Rotational levels of ⁷⁵As¹⁶O⁺ up to J = 80

For the ¹Σ⁺ state of ⁷⁵As¹⁶O⁺, let ρ = r/(1.584 Å) > 0 be the scaled bond length and z = 1 − 1/ρ. At rotational quantum number J, in cm⁻¹,

H_J = 0.5097(−d²/dρ² + J(J + 1)/ρ²) + V, V = 591000z² − 730000z³ − 960000z⁴ − 140000z⁵ + 30000000z⁶.

The constant B = 0.5097 belongs to the reduced mass 13.181 u. V was fitted to CCSD(T)/def2-TZVPP energies from 1.40 to 1.82 Å (rms error 4 cm⁻¹ about its unrounded minimum) and made to keep a single well outside that range; the rounded numbers define H_J.

Bound the lowest eigenvalue E(J) for J ≤ 80, and the rotational constant B₀ = 0.5097⟨1/ρ²⟩ of the J = 0 state. All claims are about this model, not about experiment.

Bounds, including the coefficients of linear ones, the range of B₀'s percentage change and any figure marked "at least", are rounded outwards (lower ones down, upper ones up). Gaps and percentages come from the printed numbers.

By Sturm's theorem V ≥ 453700(z − 0.00033)² − 0.3 for all z < 1. The right side is Kratzer's potential, 453700/ρ² − 907100.6/ρ + 453400.3. Its 1/ρ² term joins the centrifugal one, leaving a Coulomb problem at any J. With g = 453700/0.5097 = 890131.450 and n = ½ + √(g + (J + ½)²),

E(J) ≥ 453700·0.99967²·(1 − g/n²) − 0.3.

At J = 0, n = 943.967911 and E ≥ 480; at J = 80, n = 947.395823 and E ≥ 3751. The curve 454000(z − 0.0005)² − 1, also under V and with its own g = 890720.031, gives a lower bound β on the next level when n is raised by 1.

Trial functions ρ^p exp(−bρ) have rational moments. For J = 0 take p = 1073.9 and b = 1072, so that (2147.8 − k)⟨zᵏ⁺¹⟩ = (3.8 − 2k)⟨zᵏ⟩ + k⟨zᵏ⁻¹⟩ and ⟨z⟩ = 0.00177, ⟨z²⟩ = 0.000467293, ⟨z³⟩ = 1.605×10⁻⁶, ⟨z⁴⟩ = 6.52×10⁻⁷, ⟨z⁵⟩ = 1.72×10⁻⁹ and ⟨z⁶⟩ = 1.52×10⁻⁹. The kinetic energy is 0.5097·1072²/2146.8 = 272.843 and ⟨V⟩ = 276.170 − 1.172 − 0.626 − 0.0002 + 0.045. The sum ε, rounded up below, is an upper bound, and with the variance σ² Temple's lower bound is ε − σ²/(β − ε).

J | Kratzer's bound | p | b | ε | σ² | β | Temple's bound
0 | 480 | 1073.9 | 1072 | 547.27 | 323 | 1437 | 546.89
20 | 693 | 1072.3 | 1070 | 760.59 | 327 | 1650 | 760.22
40 | 1312 | 1073.45 | 1070 | 1379.37 | 323 | 2266 | 1379.00
60 | 2333 | 1069.3 | 1064 | 2401.02 | 329 | 3284 | 2400.64
80 | 3751 | 1065.9 | 1058 | 3821.24 | 334 | 4697 | 3820.84

At J = 80 the gap between the bounds, relative to the rotational energy 3274, is 2.1% with Kratzer's curve (200 ms) and 0.012% with Temple's (80 ms, given β). Mixing in the powers ρ^(p−2) to ρ^(p+2) gives [3821.12531, 3821.12549], or 5.5×10⁻⁶% (4 ms, given β, p and b), and with ρ^(p−4) to ρ^(p+4) the gap is 3.1×10⁻⁷% (6 ms). Those nine functions give 547.16131 ≤ E(0) ≤ 547.16132, 760.48842 ≤ E(20) ≤ 760.48843, 1379.26893 ≤ E(40) ≤ 1379.26894, 2400.91327 ≤ E(60) ≤ 2400.91328 and 3821.12545 ≤ E(80) ≤ 3821.12546.

H_J is linear in λ = J(J + 1), so E is a minimum of linear functions and concave in λ. It lies above the chord from λ = 0 to 6480, and below the line given by the J = 0 trial function, whose ⟨1/ρ²⟩ is 2144²/(2147.8·2146.8). For all 81 values of J at once,

547.16 + 0.505241λ ≤ E(J) ≤ 547.27 + 0.508135λ.

At J = 40 (λ = 1640) this reads 1375.75524 ≤ E ≤ 1380.6114. The chord loses 3.5 there, against 67 for Kratzer's curve.

B₀ is the slope at λ = 0, so it lies between the slopes of the chords on either side. The operator is just as well defined for the unphysical λ = ±¼. Thirteen functions give E ≥ 547.034283229 at λ = −¼, E ≤ 547.161310052 at 0 and E ≥ 547.288336819 at ¼, so 0.50810706 ≤ B₀ ≤ 0.50810730. Zero-point motion thus changes the rotational constant of ⁷⁵As¹⁶O⁺ by −0.3126% to −0.3124%. Dunham's first-order estimate, with ω = 2√(0.5097·591000) and a₁ = −730000/591000 − 2, is B + 3B²(1 + a₁)/ω = 0.50811297, too high by at least 5.6×10⁻⁶.

Concavity also makes the rigid rotor E(0) + B₀λ an upper bound. Its certified excess, beside the usual centrifugal estimate (0.5097²/591000)λ², is:

J | excess | estimate
20 | [0.07784, 0.07797] | 0.077543
40 | [1.18794, 1.18837] | 1.18230
60 | [5.91986, 5.92077] | 5.8885
80 | [18.5695, 18.5712] | 18.458

At J = 80 the estimate is too low by at least 0.11.

Gaps and ratios use the printed bounds unless stated. Intermediate decimals and uncertified values are each rounded from full precision.